The dipole moment μ_z of ArF⁺ from energy bounds alone

ArF⁺ has a bond of 1.62 Å, with z pointing from Ar to F. Ĥ is the Coulomb Hamiltonian of 10 electrons (16 more are frozen) in 8 orbitals: 2π⁴ 7σ² 3π⁴ of Hartree–Fock (RHF) in cc-pVTZ, and the span of their 3 most occupied MP2 natural virtuals. Its rounded integrals define a finite-basis problem, not the continuum one. Energies are in mEh, with totals counted from E(RHF) = −625.667 Eh. The Fock levels are 2π −1125 (71% on F), 7σ −1098 (53% on Ar), 3π −970 (72% on Ar), 8σ −230 (53% on F) and 4π 670. Percentages are uncertified weights of orbitals on atoms and, below, of vectors in excitations i → a of the RHF determinant (only the largest are listed).

ψ is the lowest of 326 ¹A₁ states (in C₂v), and A is the dipole moment μ_z, Σqz over all charges q, about the centre of nuclear charge (in D). Operators are projected on these states. Enclose ⟨A⟩ in ψ from the concavity of the lowest energy of Ĥ + λA, using a sharp floor under the second level and these trial states, found anew at each λ in fixed orbitals: configuration interaction truncated by excitation rank. Bounds are rounded outwards. Widths are taken from the printed bounds; other table entries, intermediate steps and diagnostics use unrounded values.

As exceptions, the worked example's bounds on ⟨A⟩, its δ, each λ* and ratios quoted in the text come from the printed numbers. The Ritz bound U is rounded up, and Temple's L down.

Shell by shell, RHF gives 10.470 (frozen electrons) − 4×3.097 (2π) − 2×1.041 (7σ) + 4×0.628 (3π) ≈ −1.49. A's spectrum lies between A₋ = −26.8 and A₊ = 21. With ψ as a trial state, the lowest ¹A₁ level of Ĥ + λ(A + 1.5) obeys E₀(λ) ≤ E₀(0) + λ(⟨A⟩ + 1.5). So ⟨A⟩ is enclosed by a Ritz bound U ≥ E₀(0) and Temple's L = E − σ²/(β − E) ≤ E₀(±λ), where E and σ are a trial state's mean energy and spread. β is the second level (at λ = 0, 63% 3π² → 8σ²) rounded down, and is proved by an untimed Cholesky factorization after lifting the lowest state. λ is in mEh per D.

CISDT (127 functions) has U = −93.0. At λ = 50, L = −165.22 − 76.859²/(348 + 165.22) ≈ −176.8, so ⟨A⟩ ≥ −1.5 + (−176.8 + 93.0)/50 ≈ −3.2. At λ = −20, L = −100.55 − 106.03²/(356 + 100.55) ≈ −125.2, so ⟨A⟩ ≤ −1.5 + (−93.0 + 125.2)/20 ≈ 0.2.
λ | E | σ | β | L | ⟨A⟩
−100 | −347.4 | 79.3 | −108 | −373.7 | ≤ 1.4
−50 | −152.5 | 94.8 | 248 | −175.0 | ≤ 0.2
−20 | −100.5 | 106 | 356 | −125.2 | ≤ 0.2
−10 | −94.1 | 107 | 370 | −119.0 | ≤ 1.1
−5 | −92.9 | 107 | 375 | −117.5 | ≤ 3.4
0 | −93.0 | 107 | 379 | −117.2 | –
10 | −97.2 | 104 | 382 | −119.9 | ≥ −4.2
20 | −106.5 | 99.7 | 382 | −126.9 | ≥ −3.2
50 | −165.2 | 76.9 | 348 | −176.8 | ≥ −3.2
100 | −360.4 | 58.0 | 131 | −367.3 | ≥ −4.3
200 | −1055.0 | 171 | −606 | −1120.2 | ≥ −6.7

Summed over excited states, the uncertified curvature −E₀″(0) is χ = 2×3.20²/636 (86% 7σ → 8σ) + 2×3.18²/1381 (72% 3π → 4π) + 2×1.35²/1520 (35% 2π → 4π) + 2×0.983²/1604 (44% 7σ 3π → 8σ 4π) + … ≈ 0.0514. If the uncertainty δ = U − L(0) = 24.2 and χ stayed constant, ±λ would give a width of 2δ/λ + χλ, which is least, 3.2, at λ* = √(48.4/0.0514) ≈ 31. Of the actual 3.4, rounding aside, about 55% comes from curvature, 40% from the errors of L and the rest from the error of U.

For each trial space, trying round λ in a range set by λ*, the excitation gap and A's spread, and with the width in units of 0.160, the distance from RHF's −1.485 to the uncertified true −1.645:
trial | dimension | ms each | δ | λ* | best λ tried | lower | upper | width
RHF | 1 | <0.1 | 580 | 150 | ±50 | −20 | A₊ | 260
CISD | 43 | 0.5 | 38 | 38 | ±20 | −4.5 | 1.0 | 34
CISDT | 127 | 1 | 24 | 31 | 50, −20 | −3.2 | 0.2 | 21
CISDTQ | 249 | 4 | 1.1 | 6.5 | ±5 | −2.02 | −1.31 | 4.4
CISDTQ5 | 308 | 6 | 0.088 | 1.9 | ±2 | −1.74 | −1.54 | 1.2

From CISDT to CISDTQ5, δ shrinks 270-fold and the width 17-fold. The RHF value, −1.485, is first excluded by CISDTQ5, and that proves that correlation in this space lowers ⟨A⟩ by 0.05 to 0.26 D. ⟨A⟩ is negative, as CISDTQ is the first to prove. Of the uncertified shift, −0.160, changes of occupation (chiefly 2π −0.015, 7σ −0.066, 3π −0.019, 8σ +0.071 and 4π +0.029) supply −0.018. The other −0.142 is off-diagonal, A_pq times the density matrix, with its largest terms from 7σ–8σ (2×3.60×(−0.0385) ≈ −0.28), 2π–3π (4×3.37×0.00599 ≈ 0.081) and 3π–4π (4×1.64×0.0105 ≈ 0.069).

Varying Ar–F, with new orbitals, CISDTQ5 gives:
Ar–F | RHF value | β − U | δ | λ | lower | upper
1.40 Å | −1.56 | 814 | 0.040 | ±2 | −1.54 | −1.43
1.62 Å | −1.49 | 475 | 0.088 | ±2 | −1.74 | −1.54
1.90 Å | −0.58 | 226 | 0.18 | ±2 | −1.70 | −1.36
2.20 Å | 0.85 | 102 | 0.21 | ±2 | −1.82 | −1.38